A Landau-level droplet of five bosons at L = 16 with V₀ and V₂ repulsion: bounds from smaller clusters

Five bosons in the plane are restricted to one Landau level, with orbitals of angular momentum 0, 1, 2, … and total angular momentum L = 16, which leaves 101 states. A pair of relative angular momentum m (even) has the energy V_m = 1 at m = 0, 0.25 at m = 2 and 0 beyond. Bound the least interaction energy E.

Bounds are rounded outwards (lower ones down, upper ones up), the certificate's constant down, and the first term of each S(x) up. Gaps come from the printed numbers.

The energy is Σ V_m n_m, where n_m ≥ 0 is the mean number of pairs with that m, so conditions on the n_m bound it from below. The m of the 10 pairs sum to 5/2 times the part of L that isn't in the centre of mass, so Σ m n_m ≤ 5·16/2 = 40, a mean m ≤ 4. That allows n₄ = 10, so it gives only E ≥ 0.

The guiding-centre structure factor at wave number √x is a mean square. Averaged over directions, that says S(x) = 2.5 exp(x/2) + Σ n_m L_m(x) ≥ 0, with Laguerre's L_m. With the first term rounded up, that optimum has S(0.8) ≈ 3.73 + 10·(−0.604) ≈ −2.3. Imposing it at 19 points up to x = 5 gives 1.04, at n₀ ≈ 0.336, n₂ ≈ 2.83, n₄ ≈ 5.66 and n₁₀ ≈ 1.17 (rounded afterwards). The rounded certificate is V_m ≥ 0.5369 − 0.0636 m + 0.326 L_m(0.8) + 0.137 L_m(1) for m = 0, 2, …, 16, so E ≥ 10·0.5369 − 0.0636·40 − 0.326·3.73 − 0.137·4.13 ≥ 1.04.

Clusters give another bound. Let e_k(M) be the least energy of k particles with angular momentum M. Any k of the five have the same energy per pair as the whole, and a mean internal M ≤ 16(k − 1)/4, so the lower convex hull of e_k over all M ≤ 16 bounds that energy. Only M near the mean are listed, but the hull also takes in the others, bounded by diagonalization or by the hull for k − 1.
k = 3, mean M ≤ 8: for M = 3 to 13, e₃ ≥ 1.3125, 1.3125, 1.0312, 0.4367, 0.4367, 0.4367, 0.104, 0.104, 0.104, 0, 0. The hull rests on M = 6 and 9, so E ≥ (10/3)·[(1/3)·0.4367 + (2/3)·0.104] ≥ 0.71.
k = 4, mean M ≤ 12: for M = 7 to 16, e₄ ≥ 1.9634, 1.4992, 1.4992, 1.3374, 1.2093, 0.6725, 0.6725, 0.6315, 0.5644, 0.2847. The hull rests on M = 12, so E ≥ (10/6)·0.6725 ≥ 1.12.

From above, the best single configuration, in the orbitals 0¹ 4⁴ (exponents are occupations), has n₀, n₂, …, n₁₄ ≈ 2.14, 3.94, 1.34, 0.94, 1.64, 0, 0, 0 and, from all its unrounded n_m, E ≤ 3.13. Diagonalization gives 0.85, 3.38, 3.04, 1.25, 0.82, 0.50, 0.15, 0.02 and E ≤ 1.70.
bound | largest matrix | E ≥ | gap/1.70 | time
pairs | 1 | 0.00 | 100% | –
pairs and S(x) | 1 | 1.04 | 39% | 7 ms
k = 3 | 21 | 0.71 | 58% | 10 ms
k = 4 | 64 | 1.12 | 34% | 20 ms

For L = 13 to 18, the best of these methods, rerun at each L, put E in [1.89, 2.28], [1.63, 2.18], [1.37, 1.78], [1.12, 1.70], [0.99, 1.66], [0.87, 1.51].